Contact forces on a line: energy bounds for AABBC with masses 6 : 2 : 1

Particles on a continuous line, at zero total momentum, have H = Σpᵢ²/2mᵢ − Σgᵢⱼ δ(xᵢ − xⱼ), with ħ = 1, masses m_A = 6, m_B = 2 and m_C = 1, and couplings g_AA = 3, g_AB = 4, g_AC = 1, g_BB = 0 and g_BC = 1. Like particles are bosons. Bound the bottom E of the spectrum of AABBC, and test its stability.

Bounds given as decimals are rounded outwards (lower ones down, upper ones up), and decimal values of ε down. Percentages come from the printed numbers.

Pairs. If the kinetic energy is shared out as Σaᵢⱼpᵢⱼ², with pᵢⱼ conjugate to xᵢ − xⱼ, each attractive pair contributes at least −g²/4a. With μ the reduced mass, the naive a = 1/(8μ) drops the pairs' overall motion, and Hall and Post's a = (mᵢ + mⱼ)/(2μΣm) does not. Their optimized version also mixes spectators' momenta into each pᵢⱼ (particles are numbered alphabetically). Percentages are gaps to the best upper bound, relative to its size.
The attractive pairs AA, AB, AC and BC get a = (1/24, 1/12, 7/48, 3/16) and E ≥ −54 + 4 × (−48) + 2 × (−12/7) + 2 × (−4/3) = −5294/21 (163%), or a = (2/17, 8/51, 49/204, 9/68) and E ≥ −153/8 + 4 × (−51/2) + 2 × (−51/49) + 2 × (−17/9) ≥ −126.99 (33%). With p₁₂ = (p₁ − p₂)/2, p₁₃ = (p₁ − p₃)/2 + (9/40)p₂ + (3/10)p₄ + (37/160)p₅, p₁₅ = (p₁ − p₅)/2 + (329/702)p₂ + (659/1404)(p₃ + p₄) and p₃₅ = (p₃ − p₅)/2 + (311/739)(p₁ + p₂) + (611/1478)p₄, the shares can be a = (0.10761, 0.19427, 0.14362, 0.14739), rounded down, and E ≥ −110.15 (15%).

Orderings. Cut space into the orderings of the particles, and split each contact's g into shares y and y′ for the two orderings that meet there. In one ordering, give the particles numbers u that step up by y from left to right. Completing the squares |∂ᵢΨ + 2mᵢuᵢΨ|², with Σmu shifted to 0, absorbs those shares and leaves the energy ε = −2[Σmu² − (Σmu)²/Σm], so E ≥ min ε. One choice is y = g/2. Another is Barta's, 2mᵢuᵢ = −∂ᵢ ln ψ for ψ = exp(−Σκᵢⱼ|xᵢ − xⱼ|) with κ = μg, and then ε is ψ's local energy. Mirror images are counted together.
Here κ = 9 (AA), 6 (AB), 6/7 (AC), 0 (BB) and 2/3 (BC).
ordering | ε for y = g/2 | 2mu from ψ | its ε
AABBC | −1211/17 | −153/7, −27/7, 34/3, 34/3, 64/21 | −109.92
AABCB | −1531/17 | −153/7, −27/7, 34/3, 12/7, 38/3 | −114.75
AACBB | −563/17 | −153/7, −27/7, 8/21, 38/3, 38/3 | −121.35
ABABC | −3096/17 | −153/7, −2/3, 57/7, 34/3, 64/21 | −82.21
ABACB | −136 | −153/7, −2/3, 57/7, 12/7, 38/3 | −87.03
ABBAC | −1832/17 | −153/7, −2/3, −2/3, 141/7, 64/21 | −78.49
ABBCA | −968/17 | −153/7, −2/3, −2/3, 4/3, 153/7 | −80.74
ABCAB | −1640/17 | −153/7, −2/3, 0, 69/7, 38/3 | −88.14
ABCBA | −152 | −153/7, −2/3, 0, 2/3, 153/7 | −79.85
ACABB | −752/17 | −153/7, −4/3, −15/7, 38/3, 38/3 | −121.31
ACBAB | −1752/17 | −153/7, −4/3, 2/3, 69/7, 38/3 | −89.02
BAABC | −1596/17 | −38/3, −69/7, 57/7, 34/3, 64/21 | −90.49
BAACB | −1004/17 | −38/3, −69/7, 57/7, 12/7, 38/3 | −95.32
BABAC | −2872/17 | −38/3, −69/7, −2/3, 141/7, 64/21 | −86.78
BACAB | −56 | −38/3, −69/7, 0, 69/7, 38/3 | −96.42
BBAAC | −1121/17 | −38/3, −38/3, 15/7, 141/7, 64/21 | −119.07
Halving is limited by ABABC, where u = (0, 2, 4, 6, 13/2) and E ≥ −2[873/4 − (93/2)²/17] = −3096/17 (90%). Barta's choice is limited by AACBB, and gives E ≥ −121.35 (27%).

Best shares. Maximizing min ε, with y + y′ ≥ g at each contact, is a convex problem, whose solution is rounded here. The last column compares its multipliers with the orderings' probabilities in the best one-term trial state, each rounded so that they add up to 1.
ordering | y | ε | probability
AABBC | 1.5, 2.824, 0, −0.915 | −96.01 | 0.116 / 0.107
AABCB | 1.5, 2.725, −1.549, 1.915 | −95.98 | 0.034 / 0.029
AACBB | 1.5, 0.407, 2.549, 0 | −96.01 | 0.020 / 0.018
ABABC | 1.654, 1.176, 2.043, −1.107 | −96.00 | 0.110 / 0.116
ABACB | 1.547, 1.275, 0.127, 2.107 | −95.99 | 0.031 / 0.032
ABBAC | 1.912, 0, 1.957, −0.133 | −95.97 | 0.065 / 0.072
ABBCA | 1.959, 0, 0.879, 1.133 | −96.01 | 0.010 / 0.011
ABCAB | 1.716, 0.343, 0.873, 2.123 | −96.01 | 0.019 / 0.021
ABCBA | 1.877, 0.121, 0.121, 1.877 | −95.93 | 0.005 / 0.006
ACABB | 1.051, 0.593, 2.805, 0 | −96.02 | 0.021 / 0.019
ACBAB | 1.095, 0.657, 1.195, 2.041 | −96.01 | 0.019 / 0.020
BAABC | 2.346, 1.5, 2.329, −1.26 | −96.01 | 0.205 / 0.212
BAACB | 2.453, 1.5, 0.149, 2.26 | −96.00 | 0.057 / 0.058
BABAC | 2.088, 1.152, 1.671, −0.095 | −96.02 | 0.127 / 0.133
BACAB | 2.284, 0.851, 0.851, 2.284 | −96.01 | 0.018 / 0.019
BBAAC | 0, 2.848, 1.5, −0.051 | −95.99 | 0.143 / 0.127
So E ≥ −96.02, and with six decimals in y, E ≥ −96.00 (0.31%, 0.1 s).

Upper bounds. The state exp(−Σ c × gap between neighbours) is continuous if each rate c depends only on the two groups that the gap separates, and an ordering then has weight Π1/c, as does its mirror image.
Barta's ψ has c = 153/7 (A|ABBC), 38/3 (B|AABC), 64/21 (C|AABB), 180/7 (AA|BBC), 473/21 (AB|ABC), 487/21 (AC|ABB), 76/3 (BB|AAC) and 302/21 (BC|AAB), and the weighted mean of its unrounded ε gives E ≤ −95.21. Rates (22, 12, 3.3, 25, 23, 24, 24, 15) give −95.31, and a sum of six such terms gives −95.70 (13 s).

Result. The same method bounds the fragments, whose energies are the break-up thresholds. For the whole cluster, −96.00 ≤ E ≤ −95.70. The thresholds obey E(AABB) ≥ −90.03, E(AABC) ≥ −54.33, E(AAB) + E(BC) ≥ −51.08 and E(ABBC) ≥ −27.51, and the rest are no lower than the last, so AABBC is stable by at least 5.6.